One electron on the bare nuclei of C₂HF₂N (SMILES N#CC(F)F)

The 6 nuclei of C₂HF₂N are fixed by this idealized Z-matrix, in bohr and degrees:
N1
C2 N1 2.2
C3 C2 2.75 N1 180
F4 C3 2.55 C2 110
F5 C3 2.55 C2 110 F4 −117
H6 C3 2.05 C2 112.5 F4 121
One nonrelativistic electron in ℝ³ has H = −½Δ − Σ Zᵢ/rᵢ in atomic units. We enclose the deepest levels of this ion, C₂HF₂N³⁷⁺.

Bounds are rounded outwards (lower ones down, upper ones up). Percentages come from the printed numbers.

Near a nucleus Z, the other 5 attract by Φ + U₁ + U₂ + …, where the multipole Uₗ has the angular mean square (Mₗrˡ)²/(2l+1), so M₁ is the field. Its 1s level should be near e = −Z²/2 − Φ. Distances are shown rounded, but all sums use them unrounded.
N1: Φ = 6/2.2 + 6/4.95 + 2×9/6.30 + 1/6.04 ≈ 6.964, so e ≈ −31.464. The fields, 1.2 from C2, 0.24 from C3, 0.23 from F4, 0.23 from F5 and 1 more, combine to M₁ = 1.93; M₂ = 0.674 and M₃ = 0.273.
C2: Φ = 7/2.2 + 6/2.75 + 2×9/4.34 + 1/4.01 ≈ 9.758, so e ≈ −27.758. The fields, 1.4 from N1, 0.79 from C3, 0.48 from F4, 0.48 from F5 and 1 more, combine to M₁ = 0.315; M₂ = 1.08 and M₃ = 0.184.
C3: Φ = 7/4.95 + 6/2.75 + 2×9/2.55 + 1/2.05 ≈ 11.143, so e ≈ −29.143. The fields, 1.4 from F4, 1.4 from F5, 0.79 from C2, 0.29 from N1 and 1 more, combine to M₁ = 1.14; M₂ = 0.382 and M₃ = 0.455.
F4: Φ = 7/6.30 + 6/4.34 + 6/2.55 + 9/4.09 + 1/3.74 ≈ 7.316, so e ≈ −47.816. The fields, 0.92 from C3, 0.54 from F5, 0.32 from C2, 0.18 from N1 and 1 more, combine to M₁ = 1.81; M₂ = 0.483 and M₃ = 0.149.
F5: Φ = 7/6.30 + 6/4.34 + 6/2.55 + 9/4.09 + 1/3.76 ≈ 7.315, so e ≈ −47.815. The fields, 0.92 from C3, 0.54 from F4, 0.32 from C2, 0.18 from N1 and 1 more, combine to M₁ = 1.81; M₂ = 0.483 and M₃ = 0.149.

Cutting space into disjoint balls and their exterior, with Neumann conditions, lowers every level. For a nucleus alone in a ball of radius d, the slopes of hydrogen's regular s and p solutions at Zd give floors, in units of Z²: F (d = 1.1) has its first two levels above −0.501×81 and −0.142×81; N (d = 0.8) has its first two levels above −0.503×49 and −0.181×49; C (d = 0.8) has its first two levels above −0.509×36 and −0.193×36; H (d = 0.5) has no level under −3.056. In C3's ball the others attract by at most Σ Z/(distance − 0.8) ≈ 7/4.15 + 6/1.95 + 2×9/1.75 + 1/1.25, which rounds up to 15.9. The exterior's potential is harmonic, so it is lowest on some ball's surface. For each ball, here are that attraction, the floors under its first two levels, and the floor under the potential on its surface.
ball | others | first | second | surface
N1 | 9.2 | −33.9 | −18.1 | −18.0
C2 | 13.5 | −31.9 | −20.5 | −21.0
C3 | 15.9 | −34.3 | −22.9 | −23.4
F4, F5 | 10.8 | −51.4 | −22.4 | −19.0
H6 | 12.4 | −15.5 | – | −14.4
So at most 5 levels lie under ρ = −23.4, set by C3's surface, and the ground energy is at least −51.4, against −722 for the united atom.

With that count, Temple's lower bound lies about σ²/(−23.4 − e) under the energy of a trial function with variance σ². A plain 1s has σ² ≈ M₁²/Z² + 9M₂²/2Z⁴ + 45M₃²/Z⁶. The factor 1 + Σ Uₗ(1/(lZ²) + r/((l+1)Z)), over l ≤ L, cancels those multipoles and gains about 9M₁²/4Z⁴ + 15M₂²/2Z⁶ + 525M₃²/8Z⁸.
N1: σ² ≈ 1.93²/49 + 0.674²/534 + 0.273²/2614 ≈ 0.077, and with every remainder bounded it is at most 0.078, costing 0.078/8.06 = 0.0097. Polarizing gains 0.0035 + 2.9×10⁻⁵ + 8.5×10⁻⁷, and leaves σ² ≤ 0.0014, 0.00016, 0.00012 for L = 1, 2, 3.
C2: σ² ≈ 0.315²/36 + 1.08²/288 + 0.184²/1037 ≈ 0.0068, and with every remainder bounded it is at most 0.0071, costing 0.0071/4.36 = 0.0016. Polarizing gains 0.00017 + 0.00019 + 1.3×10⁻⁶, and leaves σ² ≤ 0.0043, 8.0×10⁻⁵, 4.7×10⁻⁵ for L = 1, 2, 3.
C3: σ² ≈ 1.14²/36 + 0.382²/288 + 0.455²/1037 ≈ 0.037, and with every remainder bounded it is at most 0.038, costing 0.038/5.74 = 0.0066. Polarizing gains 0.0023 + 2.3×10⁻⁵ + 8.1×10⁻⁶, and leaves σ² ≤ 0.00075, 0.00033, 7.9×10⁻⁵ for L = 1, 2, 3.
F4: σ² ≈ 1.81²/81 + 0.483²/1458 + 0.149²/11810 ≈ 0.041, and with every remainder bounded it is at most 0.041, costing 0.041/24.4 = 0.0017. Polarizing gains 0.0011 + 3.3×10⁻⁶ + 3.4×10⁻⁸, and leaves σ² ≤ 0.00023, 1.3×10⁻⁵, 9.8×10⁻⁶ for L = 1, 2, 3.
F5: σ² ≈ 1.81²/81 + 0.483²/1458 + 0.149²/11810 ≈ 0.041, and with every remainder bounded it is at most 0.041, costing 0.041/24.4 = 0.0017. Polarizing gains 0.0011 + 3.3×10⁻⁶ + 3.4×10⁻⁸, and leaves σ² ≤ 0.00023, 1.3×10⁻⁵, 9.7×10⁻⁶ for L = 1, 2, 3.

Lehmann's method treats the 5 functions together: if (H−λ)(H−ρ) is negative on the span of m of them, m levels lie between λ and ρ. Terms between sites are bounded by Cauchy–Schwarz. This and Ritz's upper bounds take 0.5 s of interval arithmetic. The table has each level's enclosure without polarization, its widths before rounding as L grows, and the best enclosure.
level | near | L=0 | widths at L=1, 2, 3 | best | width/Φ
1 | F4 | [−47.8177, −47.8159] | 9×10⁻⁶, 5×10⁻⁷, 3×10⁻⁷ | [−47.8170995, −47.8170990] | 7×10⁻⁶%
2 | F5 | [−47.8164, −47.8146] | 9×10⁻⁶, 5×10⁻⁷, 3×10⁻⁷ | [−47.8158207, −47.8158203] | 5×10⁻⁶%
3 | N1 | [−31.4736, −31.4639] | 0.0002, 2×10⁻⁵, 1×10⁻⁵ | [−31.46752, −31.46750] | 0.0003%
4 | C3 | [−29.1491, −29.1425] | 0.0001, 6×10⁻⁵, 1×10⁻⁵ | [−29.14489, −29.14486] | 0.0003%
5 | C2 | [−27.7593, −27.7575] | 0.001, 2×10⁻⁵, 1×10⁻⁵ | [−27.75797, −27.75795] | 0.0002%

Only the rounding of the Z-matrix makes Φ differ within {F4, F5}, which symmetry would make equivalent. The C levels spread over at least 1.38, from C3 up to C2. To more digits N1's e is in [−31.4639492, −31.4639491], so level 3 lies between 0.00355 and 0.00358 below it. The balls' −51.4 was 7.5% too low.